Exactly solvable pieces for the spin-1/2 Heisenberg model on the diamond-decorated face-centred cubic lattice, J = (1/2, 1)

Spins 1/2 sit on the infinite face-centred cubic lattice with every bond replaced by a bonded pair of sites, each joined to both its ends. Its 3D cell has 13 sites (A, B1 to B12), and B1(0,−1,0) is B1 shifted by (0,−1,0) cells. Each cell's 30 bonds form two symmetry classes:
class 1, J₁ = 1/2: A–B1, A–B1(0,−1,0), A–B2, A–B2(0,1,1), A–B3, A–B3(1,0,1), A–B4, A–B4(1,−1,0), A–B5, A–B5(0,0,−1), A–B6, A–B6(1,−1,0), A–B7, A–B7(−1,0,0), A–B8, A–B8(0,1,1), A–B9, A–B9(−1,0,0), A–B10, A–B10(0,0,−1), A–B11, A–B11(1,0,1), A–B12, A–B12(0,−1,0) (making a connected net)
class 2, J₂ = 1: B1–B12, B2–B8, B3–B11, B4–B6, B5–B10, B7–B9 (making dimers)
H = Σ J Sᵢ·Sⱼ counts each bond once, with ħ = 1. Bound the ground-state energy per site, e.

Decimal bounds are rounded outwards (lower ones down, upper ones up). Gaps and percentages come from the printed numbers.

Let cₖ be the mean of ⟨S·S⟩ over class k. The classes have 24/13 and 6/13 bonds per site, so e = (12/13)c₁ + (6/13)c₂. An operator inequality on a small piece, averaged over its symmetry copies, constrains c₁ and c₂ in any state. Minimizing e under such constraints gives a lower bound. A piece's sites are numbered as listed, and a sum of spins shares its letter with its quantum number.

Single bonds allow −3/4 ≤ c₁, c₂ ≤ 1/4, so e ≥ −27/26, with the optimum c = (−3/4, −3/4).

Stars.
(a) On the three-arm star {B1, A, B12, A(0,1,0)}, K = S₂+S₃+S₄ and T = S₁+K give S₁·K = (1/2)T(T+1) − (1/2)K(K+1) − 3/8, with minimum −5/4 at (K, T) = (3/2, 1) (next −3/4 at (1/2, 0), then 1/4 at (1/2, 1)). Its bonds 1–2, 1–4 (class 1) and 1–3 (class 2) give 2c₁ + c₂ ≥ −5/4, which the last optimum's −9/4 violates.
By (a), e = (6/13)(2c₁ + c₂) ≥ −15/26, now at c = (−1/4, −3/4).

Simplices.
(b) On the triangle {A, B1, B12}, T = S₁+S₂+S₃ gives S₁·S₂ + S₁·S₃ + S₂·S₃ = (1/2)T(T+1) − 9/8, with minimum −3/4 at T = 1/2 (next 3/4 at 3/2). Its bonds 1–2, 1–3 (class 1) and 2–3 (class 2) give 2c₁ + c₂ ≥ −3/4, which the last optimum's −5/4 violates.
By (b), e = (6/13)(2c₁ + c₂) ≥ −9/26, now at c = (0, −3/4).

Complete multipartite pieces.
(c) On the square {A, A(1,0,0), B7, B9} (opposite corners first), K = S₁+S₂, L = S₃+S₄ and T = K+L give K·L = (1/2)T(T+1) − (1/2)L(L+1) − (1/2)K(K+1), with minimum −2 at (K, L, T) = (1, 1, 0) (next −1 at (1, 1, 1)). Its four bonds of class 1 give 4c₁ ≥ −2, which the last optimum's 0 satisfies.
They gain nothing, as c = (0, −3/4) still satisfies the one inequality kept for these pieces.

Pieces with weighted inner bonds gain nothing, as c = (0, −3/4) still satisfies all 7 inequalities kept for these pieces, which aren't listed here.

Trial states give upper bounds.
Point the spins in a plane, with A at 0°, B1 at 120°, B2 at 120°, B3 at 120°, B4 at 120°, B5 at 120°, B6 at 240°, B7 at 120°, B8 at 240°, B9 at 240°, B10 at 240°, B11 at 240°, B12 at 240° in every cell. Then c₁ = (1/4)cos 120° and c₂ = (1/4)cos 120°, so e ≤ −9/52 < −0.1730.
Or isolate the bonds {B1, B12}, {B2, B8}, {B3, B11}, {B4, B6}, {B5, B10} and {B7, B9}, repeated in every cell, and leave the other spin unpolarized. Rotation-averaged ground states make all other bonds vanish. So e ≤ (−6 × 3/4)/13 = −9/26 < −0.3461.

Each row keeps the pieces above it, except in the last column. Gaps run from the exact fractions above to the −9/26 of the product of pieces, relative to its magnitude.
pieces added | inequalities kept for these pieces (the strongest for each left side) | e ≥ | gap | e ≥ from these and single bonds
single bonds | 4 | −1.0385 | 200% | −1.0385
stars | 3 | −0.5770 | 67% | −0.5770
simplices | 1 | −0.3462 | 0% | −0.3462
complete multipartite pieces | 1 | −0.3462 | 0% | −0.8077
pieces with weighted inner bonds | 7 | −0.3462 | 0% | −0.3462
The last column also rests on:
  4c₁ + 2c₂ ≥ −3/2, from weights 2 (3–4) and 1 (1–3, 1–4, 2–3, 2–4) on the braced square {A, A(1,0,0), B7, B9}
  for complete multipartite pieces, e = (6/13)c₂ + (3/13)(4c₁) ≥ −9/26 − 6/13 = −21/26
  for pieces with weighted inner bonds, e = (3/13)(4c₁ + 2c₂) ≥ −9/26
Of the inequalities kept in all rows together, eight aren't printed above, as no bound in the table needs them.

The bounds meet, so e = −9/26 and the product of pieces is an exact ground state. With e ≤ −9/26, single bonds and the lettered inequalities force −0.500 ≤ c₁ ≤ 0.000.

Varying J₁ alone also uses:
  24c₁ ≥ −13/2, from equal weights on the 24-arm star {A, B1, B2, B3, B4, B5, B6, B7, B8, B9, B10, B11, B12, B1(0,−1,0), B5(0,0,−1), B7(−1,0,0), B9(−1,0,0), B10(0,0,−1), B12(0,−1,0), B2(0,1,1), B3(1,0,1), B4(1,−1,0), B6(1,−1,0), B8(0,1,1), B11(1,0,1)}
The bound is then a broken line:
J₁ | optimal c | e ≥
0 to 1/2 | (0, −3/4) | −9/26
1/2 to 2 | (−13/48, −5/24) | −5/52 − (1/2)J₁
From J₁ = 0 to 1/2 the bound equals the energy of the product of pieces, which is therefore a ground state there.